Limits on short-range order in an alloy on the trellis lattice

The infinite trellis lattice has sites (0,0), (0,1), repeated with periods (2,0) and (1,2), with metric R² = x² + 3y². A fraction θ of the sites hold solute atoms (n = 1), and the rest host atoms (n = 0). Each symmetry class of pairs has a mean P = ⟨nᵢnⱼ⟩ and a Warren–Cowley parameter α = (P − θ²)/(θ − θ²).

class | R² | example | pairs per site
1 | 3 | (0,0) to (0,1) | 1/2
2 | 4 | (1,−1) to (0,0) | 1
2′ | 4 | (0,0) to (2,0) | 1
4 | 12 | (3,−1) to (0,0) | 1

Bound α₄ from both sides, over all arrangements with (θ, α₁, α₂, α₂′) = (2/5, 0.1, −0.15, −0.15), (1/2, −0.7, 0.15, −0.6), (1/6, −0.2, 0.3, −0.15), (1/5, −0.1, −0.15, −0.05) or (2/5, 0.05, 0.4, 0.15).

An inequality that holds in every state of a small cluster can be averaged over all the cluster's symmetry images. That makes it a linear constraint on the moments (θ, P₁, P₂, P₂′, P₄) in any configuration, periodic or not. Below, a, b, c, … are the values on a cluster's sites, in order, and brackets give the classes of their pairs. Coexisting domains of periodic structures attain any weighted mean of their moments.

For (2/5, 0.1, −0.15, −0.15), P = (4 + 6α)/25.
Trivially P₁ ≥ 0, so α₁ ≥ −2/3. Let I be solute atoms only where 4x + y ≡ 0, 3, 4, 9 mod 10 (10-site cell), with moments (2/5, 0, 1/5, 0, 0). Pure I attains it.
On the pair a (0,0), b (0,1) [in class 1], L₁ = ⟨b(1−a)⟩ = θ − P₁ ≥ 0.
P₁ = θ − L₁ ≤ 2/5, so α₁ ≤ 1. Let II be the pure host, with moments (0, 0, 0, 0, 0). Let III be the pure solute, with moments (1, 1, 1, 1, 1). The mixture (3/5) II + (2/5) III attains it.

Now fix α₁ = 0.1, so that P₁ = 23/125.
Trivially P₂ ≥ 0, so α₂ ≥ −2/3. Let IV be solute atoms only where 2x − y ≡ 0, 1 mod 6 (6-site cell), with moments (1/3, 0, 0, 0, 1/3). Let V be solute atoms only where y ≡ 0 mod 2 (2-site cell), with moments (1/2, 0, 0, 1/2, 0). Let VI be solute atoms only where x ≡ 0 mod 2 (4-site cell), with moments (1/2, 1/2, 0, 1/2, 0). The mixture (3/5) IV + (4/125) V + (46/125) VI attains it.
On (1,−1), (0,0) [in class 2], L₂ = ⟨a(1−b)⟩ = θ − P₂ ≥ 0.
P₂ = θ − L₂ ≤ 2/5, so α₂ ≤ 1. Let VII be solute atoms only where x + y ≡ 0 mod 2 (4-site cell), with moments (1/2, 0, 1/2, 1/2, 1/2). The mixture (48/125) II + (54/125) VII + (23/125) III attains it.

Now fix α₂ = −0.15, so that P₁ = 23/125 and P₂ = 31/250.
Trivially P₂′ ≥ 0, so α₂′ ≥ −2/3. Let VIII be solute atoms only where x ≡ 0, 1 mod 5 (10-site cell), with moments (2/5, 2/5, 1/5, 0, 0). Let IX be solute atoms only where 2x − y ≡ 0, 3 mod 8 (4-site cell), with moments (1/2, 0, 1/4, 0, 1/4). Let X be solute atoms only where 2x − y ≡ 0, 7 mod 8 (4-site cell), with moments (1/2, 1/2, 1/4, 0, 1/4). The mixture (57/125) IV + (6/25) VIII + (16/125) IX + (22/125) X attains it.
On (0,0), (2,0) [in class 2′], L₃ = ⟨b(1−a)⟩ = θ − P₂′ ≥ 0.
P₂′ = θ − L₃ ≤ 2/5, so α₂′ ≤ 1. The mixture (81/250) II + (54/125) V + (3/25) VI + (31/250) III attains it.

Now fix α₂′ = −0.15, so that P₁ = 23/125, P₂ = 31/250 and P₂′ = 31/250.
Trivially P₄ ≥ 0, so α₄ ≥ −2/3. Let XI be solute atoms only where 2x − y ≡ 0 mod 8 (4-site cell), with moments (1/4, 0, 0, 0, 0). Let XII be solute atoms only where x ≡ 0, 1, 2 mod 6 (12-site cell), with moments (1/2, 1/2, 1/3, 1/6, 0). The mixture (24/125) XI + (27/200) I + (77/200) VIII + (57/250) V + (3/50) XII attains it.
On (3,−1), (0,0) [in class 4], L₄ = ⟨a(1−b)⟩ = θ − P₄ ≥ 0.
P₄ = θ − L₄ ≤ 2/5, so α₄ ≤ 1. Let XIII be host atoms only where x ≡ 0 mod 3 (6-site cell), with moments (2/3, 2/3, 1/3, 1/3, 2/3). The mixture (27/250) II + (81/125) IV + (9/50) XIII + (8/125) III attains it. These bounds on α₄ span 100% of a lone pair's range, −2/3 to 1.

For (1/2, −0.7, 0.15, −0.6), P = (1 + α)/4, so P₁ = 3/40, P₂ = 23/80 and P₂′ = 1/10.
On the triangle a (1,−1), b (−2,0), c (0,0) [ac in class 2; bc in 2′; ab in 4], the integer N = a+b+c has ⟨N⟩ = 3θ and ⟨N²⟩ = 3θ + 2P₂ + 2P₂′ + 2P₄, so (N−1)(N−2) ≥ 0 gives L₅ = 1 − 3θ + P₂ + P₂′ + P₄ ≥ 0.
P₄ = 3θ + L₅ − 1 − P₂ − P₂′ ≥ 9/80, so α₄ ≥ −11/20. Let XIV be solute atoms only where 2x + 3y ≡ 0, 1, 2 mod 6 (6-site cell), with moments (1/2, 0, 1/3, 1/6, 0). The mixture (1/40) V + (9/20) IX + (3/8) XIV + (3/20) XII attains it.
On the sites of L₅, (b+c−a)(b+c−a−1) ≥ 0 gives L₆ = θ − P₂ + P₂′ − P₄ ≥ 0.
P₄ = θ − P₂ + P₂′ − L₆ ≤ 5/16, so α₄ ≤ 1/4. The mixture (1/20) II + (3/40) IV + (3/4) IX + (1/20) VII + (3/40) III attains it. These bounds on α₄ span 40% of a lone pair's range, −1 to 1.

For (1/6, −0.2, 0.3, −0.15), P = (1 + 5α)/36, so P₁ = 0, P₂ = 5/72 and P₂′ = 1/144.
Trivially P₄ ≥ 0, so α₄ ≥ −1/5. The mixture (5/9) II + (1/12) XI + (25/72) I + (1/72) V attains it.
P₄ = θ − P₂ + P₂′ − L₆ ≤ 5/48, so α₄ ≤ 11/20. The mixture (91/144) II + (5/48) IV + (1/4) IX + (1/72) VII attains it. These bounds on α₄ span 63% of a lone pair's range, −1/5 to 1.

For (1/5, −0.1, −0.15, −0.05), P = (1 + 4α)/25, so P₁ = 3/125, P₂ = 2/125 and P₂′ = 4/125.
Trivially P₄ ≥ 0, so α₄ ≥ −1/4. The mixture (37/125) II + (76/125) XI + (6/125) V + (6/125) XII attains it.
On the sites of L₅, (a−b+c)(a−b+c−1) ≥ 0 gives L₇ = θ + P₂ − P₂′ − P₄ ≥ 0.
P₄ = θ + P₂ − P₂′ − L₇ ≤ 23/125, so α₄ ≤ 9/10. The mixture (56/125) II + (63/125) IV + (2/125) V + (2/125) VI + (2/125) III attains it. These bounds on α₄ span 92% of a lone pair's range, −1/4 to 1.

For (2/5, 0.05, 0.4, 0.15), P = (4 + 6α)/25, so P₁ = 43/250, P₂ = 32/125 and P₂′ = 49/250.
On the sites of L₅, (a+b−c)(a+b−c−1) ≥ 0 gives L₈ = θ − P₂ − P₂′ + P₄ ≥ 0.
P₄ = P₂ + P₂′ + L₈ − θ ≥ 13/250, so α₄ ≥ −9/20. The mixture (1/5) II + (21/250) V + (67/250) XIV + (13/125) VII + (43/125) XII attains it.
P₄ = θ − P₂ + P₂′ − L₆ ≤ 17/50, so α₄ ≤ 3/4. The mixture (36/125) II + (63/250) IV + (6/25) IX + (6/125) VII + (43/250) III attains it. These bounds on α₄ span 72% of a lone pair's range, −2/3 to 1.

The searches whose results were kept took 0.03 s, with candidate clusters and inequalities already listed.